Ground-state bootstrap of a circuit of six Josephson junctions on three islands

Superconducting islands 1, 2 and 3 and the ground, 0, are joined by the junctions 1–0, 1–2 (flux phase π), 1–3 (area 2), 2–0, 2–3 (flux phase π) and 3–0 (two pairs at a time). A junction of the default area, 1, has capacitance C and Josephson energy 4, in units of e²/2C. A further capacitance C joins each of 1–2 and 2–3. H = 4nᵀc⁻¹n + V, where c is the capacitance matrix in units of C, nⱼ = −i ∂/∂φⱼ counts Cooper pairs, with no cut-off, and
  V = −4 cos φ₁ − 4 cos φ₂ − 8 cos(φ₁ − φ₃) + 4 cos(φ₁ − φ₂) + 4 cos(φ₂ − φ₃) − 4 cos 2φ₃.
Bound the ground energy E₀ on both sides.

Bounds are rounded outwards (lower ones down, upper ones up). Gaps and growth factors come from the printed numbers.

Here c = [5, −2, −2; −2, 5, −2; −2, −2, 5], so the charging energy is (12n₁² + 16n₁n₂ + 16n₁n₃ + 12n₂² + 16n₂n₃ + 12n₃²)/7. The ground state is invariant under (φ₁, φ₂, φ₃) → (−φ₁, −φ₂, −φ₃). For an angle θ, write i[H, θ] = 2κm with [θ, m] = i, and V′ = i[m, V]. The stationarity of m sin tθ is the recursion 2κt⟨m cos tθ m⟩ = ⟨V′ sin tθ⟩ − ½κt³⟨cos tθ⟩. For instance, at t = 1:
  θ = φ₁: κ = 12/7, m = (3n₁ + 2n₂ + 2n₃)/3, V′ = (12 sin φ₁ + 8 sin φ₂ + 8 sin(φ₁ − φ₃) − 4 sin(φ₁ − φ₂) + 16 sin 2φ₃)/3
    ⟨m cos θ m⟩ = (21 − 9⟨cos φ₁⟩ − 7⟨cos φ₂⟩ + 14⟨cos φ₃⟩ − 21⟨cos 2φ₁⟩ − 14⟨cos(φ₁ + φ₂)⟩ + 14⟨cos(φ₁ − φ₂)⟩ − 14⟨cos(2φ₁ − φ₃)⟩ + 7⟨cos(2φ₁ − φ₂)⟩ − 28⟨cos(φ₁ + 2φ₃)⟩ + 28⟨cos(φ₁ − 2φ₃)⟩)/36
  θ = φ₁ − φ₃: κ = 8/7, m = 0.5n₁ − 0.5n₃, V′ = 2 sin φ₁ + 8 sin(φ₁ − φ₃) − 2 sin(φ₁ − φ₂) − 2 sin(φ₂ − φ₃) − 4 sin 2φ₃
    ⟨m cos θ m⟩ = (28 + 7⟨cos φ₃⟩ + 14⟨cos(φ₁ + φ₃)⟩ − 4⟨cos(φ₁ − φ₃)⟩ − 7⟨cos(φ₁ − φ₂)⟩ − 7⟨cos(φ₂ − φ₃)⟩ − 7⟨cos(2φ₁ − φ₃)⟩ − 28⟨cos(2φ₁ − 2φ₃)⟩ + 7⟨cos(2φ₁ − φ₂ − φ₃)⟩ + 7⟨cos(φ₁ + φ₂ − 2φ₃)⟩ − 14⟨cos(φ₁ − 3φ₃)⟩)/16

For a real periodic F, H is the local energy ε = (H exp F)/exp F plus a positive form in the operators ∂ⱼ − ∂ⱼF. Take
  F = 0.5 cos φ₁ + 0.4 cos φ₂ + 1.2 cos(φ₁ − φ₃) − cos(φ₁ − φ₂) − 0.8 cos(φ₂ − φ₃) + 0.4 cos 2φ₃
  ∂₁F = −0.5 sin φ₁ − 1.2 sin(φ₁ − φ₃) + sin(φ₁ − φ₂)
  ∂₂F = −0.4 sin φ₂ − sin(φ₁ − φ₂) + 0.8 sin(φ₂ − φ₃)
  ∂₃F = 1.2 sin(φ₁ − φ₃) − 0.8 sin(φ₂ − φ₃) − 0.8 sin 2φ₃
  ε = (−931 − 1020 cos φ₁ − 1060 cos φ₂ − 56 cos φ₃ + 75 cos 2φ₁ + 80 cos(φ₁ + φ₂) − 192 cos(φ₁ + φ₃) − 2480 cos(φ₁ − φ₃) + 1112 cos(φ₁ − φ₂) + 48 cos 2φ₂ + 128 cos(φ₂ + φ₃) + 1320 cos(φ₂ − φ₃) − 440 cos 2φ₃ + 120 cos(2φ₁ − φ₃) − 100 cos(2φ₁ − φ₂) + 160 cos(φ₁ + 2φ₃) − 160 cos(φ₁ − 2φ₃) − 80 cos(φ₁ − 2φ₂) − 64 cos(2φ₂ − φ₃) + 128 cos(φ₂ + 2φ₃) − 128 cos(φ₂ − 2φ₃) + 288 cos(2φ₁ − 2φ₃) − 240 cos(2φ₁ − φ₂ − φ₃) + 200 cos(2φ₁ − 2φ₂) − 192 cos(φ₁ + φ₂ − 2φ₃) + 192 cos(φ₁ − 3φ₃) + 160 cos(φ₁ − 2φ₂ + φ₃) + 128 cos(2φ₂ − 2φ₃) − 128 cos(φ₂ − 3φ₃) + 192 cos 4φ₃)/350
A sum of squares proves ε ≥ −14.7, so E₀ ≥ −14.7.

At level L, an operator O combines products of up to L of V's exponentials, and of up to L − 1 with one nⱼ. Every state has ⟨O†O⟩ ≥ 0, and the ground state is stationary and has ⟨O†[H, O]⟩ ≥ 0 too. The least and greatest ⟨H⟩ that they allow bound E₀, by exactly checked semidefinite duals. The gap is from the lower bound to the best trial energy, relative to the zero-point energy, E₀ − min V ≈ 6.74.

L | operators | lower, from ⟨O†O⟩ alone | lower | upper | gap | seconds
1 | 16 | −14.88 | −14.55 | none | 0.19 | 0.1
2 | 108 | −13.307 | −13.2686 | −11.90 | 0.0011 | 80

Trial states give E₀ ≤ −10.38 (a product state) and E₀ ≤ −13.2615 (all |nⱼ| ≤ 9). With constraints left out at level 2:

restriction | lower | distance from the best trial energy grows by
⟨O†[H, O]⟩ ≥ 0 only at level 1, stationarity kept | −13.298 | ×5.1
no new operator uses φ₁ | −13.274 | ×1.8
no new operator uses φ₁ − φ₃ | −13.277 | ×2.2

The constraints bound other means too. The last two columns are uncertified.

mean of | certified at level 2, with ⟨H⟩ ≤ the trial energy | an optimum of ⟨O†O⟩ ≥ 0 at level 1 | product state
cos φ₁ | [0.18, 0.53] | 0.33 | 0.88
cos(φ₁ − φ₂) | [−0.8209, −0.8131] | −0.69 | −0.64

The harmonic approximation min V + ½Σω, with min V ≈ −20 and ω ≈ 3.05, 4.41, 7.91, gives −12.315, which is provably too high.